Boundary terms in a cluster bound for the Hubbard model on the square lattice of coupled ladders at n = 2/3

Spin-½ electrons move on an infinite two-dimensional lattice with sites A and B in each cell. Each cell's bonds, with the far end's cell offset in brackets, are of three types:
  α (in ladders): A–B, with t = 1
  β (in ladders): A–A(0,1), B–B(0,1), with t = 1
  γ (between ladders): B–A(1,0), with t = 0.3
Each site has four bonds.

  H = −Σ_bonds t T_ij + Σ_sites U d_i,

with T_ij = Σ_σ (c†_iσ c_jσ + h.c.), n_i = n_i↑ + n_i↓ and d_i = n_i↑ n_i↓. Here U = 4. There are n = 2/3 electrons per site, or 4/3 per cell, and e is the ground-state energy per site.

Take the cluster A00 B00 B01 A10, with sites numbered 1 to 4 in that order. Sites are named by position, so B10 is site B of cell (1,0). Which equalities between the means of equivalent operators raise its lower bound on e most, starting from equal weights?

Bounds are rounded outwards (lower ones down, upper ones up). Gaps and percentages come from the printed numbers.

Averaging a ground state over the lattice's symmetries keeps its energy and gives equivalent terms equal means. All sites are equivalent. So if a cluster operator h has the same total coefficient, for each type of term, as one cell of H − μ Σ n_i, then 2e − (4/3)μ = ⟨h⟩, which is at least the lowest level λ of h over all sectors of particle number and Sᶻ. Each bound has its own best μ, and a cluster's means refer to a mixture of the lowest states of h with the right density. The cluster has the bonds α 12, β 23, γ 24. Equal weights give
  h = −T_12 − 2 T_23 − 0.3 T_24 + 2(d_1 + d_2 + d_3 + d_4) − μ[0.5(n_1 + n_2 + n_3 + n_4)],
and e ≥ −1.9063 at μ ≈ 0.04. The largest sector has 36 states. Some of the means that should agree are (uncertified)
  d_1 0.009, d_2 0.171, d_3 0.099, d_4 0.002;
  n_1 0.323, n_2 0.916, n_3 0.759, n_4 0.669.

Upper bounds come from trial states. Uncorrelated sites, filled at random so as to minimize just the on-site terms, have energy 0. A Hartree–Fock state in a tripled cell (local spins up to 0.25, hardly any net spin, densities that differ by up to 0.11 on equivalent sites) gives e ≤ −0.8957. Separate strips holding 3/4 of the bonds, in matrix-product states of bond dimension 120, give e ≤ −0.9893. A gap is the distance from a lower bound to −0.9893, relative to the energy 0.9893 gained over the uncorrelated sites.

If operators F and G are equivalent in the lattice, a multiple of F − G may be added to h, and the best one forces ⟨F⟩ = ⟨G⟩. We write X_ij = Σ_σ (c†_iσ c_jσ + h.c.) n_i,−σ. For the five types of operator whose means disagree most, among simple ones on up to three orbitals, imposing just the most violated relation gives
  n_2 − n_1, with mean 0.593: e ≥ −1.8036;
  X_21 − X_12, with mean 0.345: e ≥ −1.8242;
  X_31 − X_13, with mean 0.229: e ≥ −1.8676;
  X_23 − X_32, with mean 0.182: e ≥ −1.8925;
  d_2 − d_4, with mean 0.169: e ≥ −1.7769.
Each step below makes such trials and keeps the best, reoptimizing all coefficients. An arrow is a translation, and ~ another symmetry.
step | F | G | their sites | ⟨F⟩, ⟨G⟩ before | both after | lower bound | its rise as a share of the starting gap
1 | d_2 | d_4 | B00 ~ A10 | 0.171, 0.002 | 0.104 | −1.7769 | 14%
2 | X_21 | X_12 | B00 A00 ~ A00 B00 | 0.370, 0.122 | 0.294 | −1.7205 | 6.2%
3 | d_3 | d_1 | B01 ~ A00 | 0.109, 0.053 | 0.069 | −1.7077 | 1.4%
4 | n_2 | n_4 | B00 ~ A10 | 0.741, 0.599 | 0.694 | −1.7012 | 0.7%
5 | n_2 | n_1 | B00 ~ A00 | 0.694, 0.598 | 0.666 | −1.6942 | 0.8%
6 | X_23 | X_32 | B00 B01 ~ B01 B00 | 0.371, 0.364 | 0.369 | −1.6938 | 0.04%
7 | X_42 | X_24 | A10 B00 ~ B00 A10 | 0.115, 0.101 | 0.103 | −1.6937 | 0.01%

Steps 2, 6 and 7 bring in operators that h did not contain. Rounded to three decimals, the final certificate, at μ = −0.299, adds to h
  2.004(d_2 − d_4) + 0.085(X_21 − X_12) + 1.354(d_3 − d_1) + 0.155(n_2 − n_4) + 0.288(n_2 − n_1) + 0.22(X_23 − X_32) + 0.047(X_42 − X_24).
With 0, 1, 2, … electrons the lowest levels are about 0.00, −1.93, −2.988, −2.989, −2.989, −2.70, −1.86, 2.95, 9.20. The proved minimum gives e ≥ [−2.9892 − 0.299 × 4/3]/2 ≥ −1.6940. A separate certificate, not shown, has less rounded coefficients, and its own minimum over all particle numbers gives −1.6937.

Optimizing the weights of H's terms imposes 6 relations and gives −1.6938. Whole families add to that:
family | more relations | lower bound | share of that gap closed
+ the families on up to two orbitals together | 10 | −1.6935 | 0.04%
The families X_ij and n_i d_j, with ten relations in all, gain next to nothing alone and have no row. The last row took <0.1 s from a warm start, and the seven chosen relations reach 99.9% of its gain over their starting point.

The gap 0.7042 of the best bound splits among the terms of H by the difference of their uncertified means:
term | coefficient per site | mean in the bound | in the best trial state | part of the gap
d_i | 4 | 0.062 | 0.046 | −0.064
T_ij on α bonds | −0.5 | 1.223 | 0.725 | 0.249
T_ij on β bonds | −1 | 1.276 | 0.810 | 0.466
T_ij on γ bonds | −0.15 | 0.353 | 0.000 | 0.053

Result: −1.6935 ≤ e ≤ −0.9893, a gap of 71%. The lower bound comes from adding the families on up to two orbitals together, by a separate certificate that is not shown. The best mean-field energy found, −0.8957, is too high by 0.0936 to 0.7978.